Moment hierarchy for the spin-1/2 anisotropic XY model in a field on a six-coordinated hexagonal net, J = (0.4, −1, 1), η = 0.25, h = 2.5

Spins 1/2 with Pauli matrices X, Y, Z sit on an infinite six-coordinated hexagonal net. Its 3D cell has six sites (A1 to A6), and A6(1,1,0) is A6 shifted by (1,1,0) cells. Each cell's 18 bonds form three symmetry classes:
class 1, J₁ = 0.4: A1–A4, A1–A6(1,1,0), A2–A3, A2–A6(0,1,0), A3–A5(−1,0,1), A4–A5 (making chains)
class 2, J₂ = −1: A1–A2, A1–A5(0,1,0), A2–A5(0,1,1), A3–A4(0,0,1), A3–A6, A4–A6 (making chains)
class 3, J₃ = 1: A1–A1(1,1,0), A2–A2(0,1,0), A3–A3(1,1,0), A4–A4(0,1,0), A5–A5(1,0,0), A6–A6(1,0,0) (making chains)
H = Σ J (XᵢXⱼ + η YᵢYⱼ) − h Σ Zᵢ counts each bond once, with η = 0.25 and h = 2.5. Bound the ground-state energy per site, e.

Bounds and proved ranges are rounded outwards (lower ends down, upper ends up), and the levels in the term-by-term sum down. Gaps and percentages come from the printed numbers.

Let x₁, x₂, x₃ be the means of ⟨XX⟩ over each class, y₁, y₂, y₃ those of ⟨YY⟩ over each class and m that of ⟨Z⟩ over the sites. Then e = 0.4 x₁ − x₂ + x₃ + 0.1 y₁ − 0.25 y₂ + 0.25 y₃ − 2.5 m. Let each bond take the field (25/48)|J| from each end. One bond splits into blocks with ZZ = −1 and 1, with levels −0.5, 0.5, ±√(0.3² + (5/12)²) in class 1; −1.25, 1.25, ±√(0.75² + (25/24)²) in classes 2 and 3. Term by term, e ≥ −0.5135 − 2 × 1.2836 = −3.0807.

Any state bounds e from above. These repeat a unit along the given cell vectors, perhaps with commuting or disjoint gates on top, so that interval arithmetic can evaluate them on the infinite lattice.
optimized unit | repeated by | e ≤
twelve unentangled spins | (1,2,0) (1,0,0) (0,0,1) | −2.6050
twelve spins with 36 commuting gates exp(−iθSᶻSᶻ), one a bond, in local axes | (1,2,0) (1,0,0) (0,0,1) | −2.6397
two 12-site clusters | (2,0,0) (1,2,0) (1,0,1) | −2.6252
two 12-site clusters joined by six 4-site gates | (2,0,0) (1,0,−1) (0,2,0) | −2.6392

The matrix ⟨P†Q⟩ over any list of operators is positive semidefinite in every state. A ground state averaged over symmetries keeps its energy, so entries can be equated under translations and 12 point operations, and many vanish or coincide by spin symmetries and time reversal. Optimizing over the remaining entries, or moments, is a semidefinite program, whose dual certificate is verified in interval arithmetic. The list is centred on A1, with 1 included, and reach is the sum of an operator's sites' distances from the centre, in bonds. For example, with A1, A4, A2, A1(1,1,0) as sites 0 to 3, the matrix's real part includes
P \ Q | X₀ | X₁ | X₂ | iZ₀Y₂ | iZ₀Y₃
X₀ | 1 | x₁ | x₂ | y₂ | y₃
X₁ | x₁ | 1 | ⟨X₁X₂⟩ | 0 | 0
X₂ | x₂ | ⟨X₁X₂⟩ | 1 | −⟨Z₀Z₂⟩ | 0
iZ₀Y₂ | y₂ | 0 | −⟨Z₀Z₂⟩ | 1 | ⟨Y₂Y₃⟩
iZ₀Y₃ | y₃ | 0 | 0 | ⟨Y₂Y₃⟩ | 1

rung | operators added (how many) | moments | e ≥ | relative gap to −2.6397 | seconds
1 | X, Y, Z to reach 1 (21); H's own bond strings to reach 1 (12) | 64 | −2.8529 | 8.1% | <0.1
2 | X, Y, Z to reach 2 (99) | 388 | −2.7066 | 2.5% | 0.2
3 | other Pauli strings on bonds to reach 1 (42) | 698 | −2.6990 | 2.2% | 0.4
4 | X, Y, Z to reach 3 (333); H's own bond strings to reach 4 (98) | 4111 | −2.6837 | 1.7% | 30

Starting from rung 3's −2.6990, each group of operators is either dropped or extended by one shell, and the extensions' gains were used to choose rung 4:
operators | e ≥ if dropped | next reach (how many) | moments | e ≥ if extended
X, Y, Z | −2.8847 | 3 (333) | 2305 | −2.6837
H's own bond strings | −2.6990 | 3 (72) | 1804 | −2.6990
other Pauli strings on bonds | −2.7066 | not run | – | –
Dropping X, Y, Z costs most, 0.1857 or 313% of that rung's gap. Of the extensions that were run, that of X, Y, Z gains most, 0.0153 or 26% of that rung's gap.

Rung 4 raises the −3.0807 found by hand to −2.6837, with a separate certificate that isn't printed. So −2.6837 ≤ e ≤ −2.6397, which is 0.0347 to 0.0787 below the unentangled state's −2.6050. Minimizing and maximizing a mean under rung 3 and e ≤ −2.6397 bounds it too.
symmetry-averaged mean | rung 4, uncertified | best trial state | proved range
x₁ | −0.119 | −0.082 | −0.309 to 0.080
x₂ | 0.318 | 0.250 | 0.090 to 0.547
x₃ | −0.396 | −0.325 | not run
y₁ | 0.036 | 0.017 | not run
y₂ | −0.095 | −0.068 | not run
y₃ | 0.097 | 0.076 | not run
m | 0.789 | 0.828 | 0.596 to 0.963
XX on A1–A6 (2 steps) | 0.150 | not run | −0.240 to 0.334
XX on A1–A5 (2 steps) | 0.096 | not run | −0.204 to 0.304
XX on A1–A1(1,0,0) (3 steps) | −0.015 | not run | −0.187 to 0.095
XX on A1–A4(1,0,0) (3 steps) | −0.213 | not run | not run

At other values of h, rung 3 and a state with commuting gates, its repeating unit and angles chosen afresh for each row, give these bounds, beside some of the rung's uncertified means:
h | e ≥ | e ≤ | relative gap | m | XX on A1–A6
1 | −1.9296 | −1.6952 | 14% | 0.28 | 0.44
1.5 | −2.0975 | −1.9287 | 8.8% | 0.39 | 0.41
2 | −2.3421 | −2.2574 | 3.8% | 0.62 | 0.31
3 | −3.1328 | −3.0887 | 1.4% | 0.92 | 0.04
3.5 | −3.6025 | −3.5694 | 0.93% | 0.96 | 0.01
4.5 | −4.5733 | −4.5545 | 0.41% | 0.98 | 0.003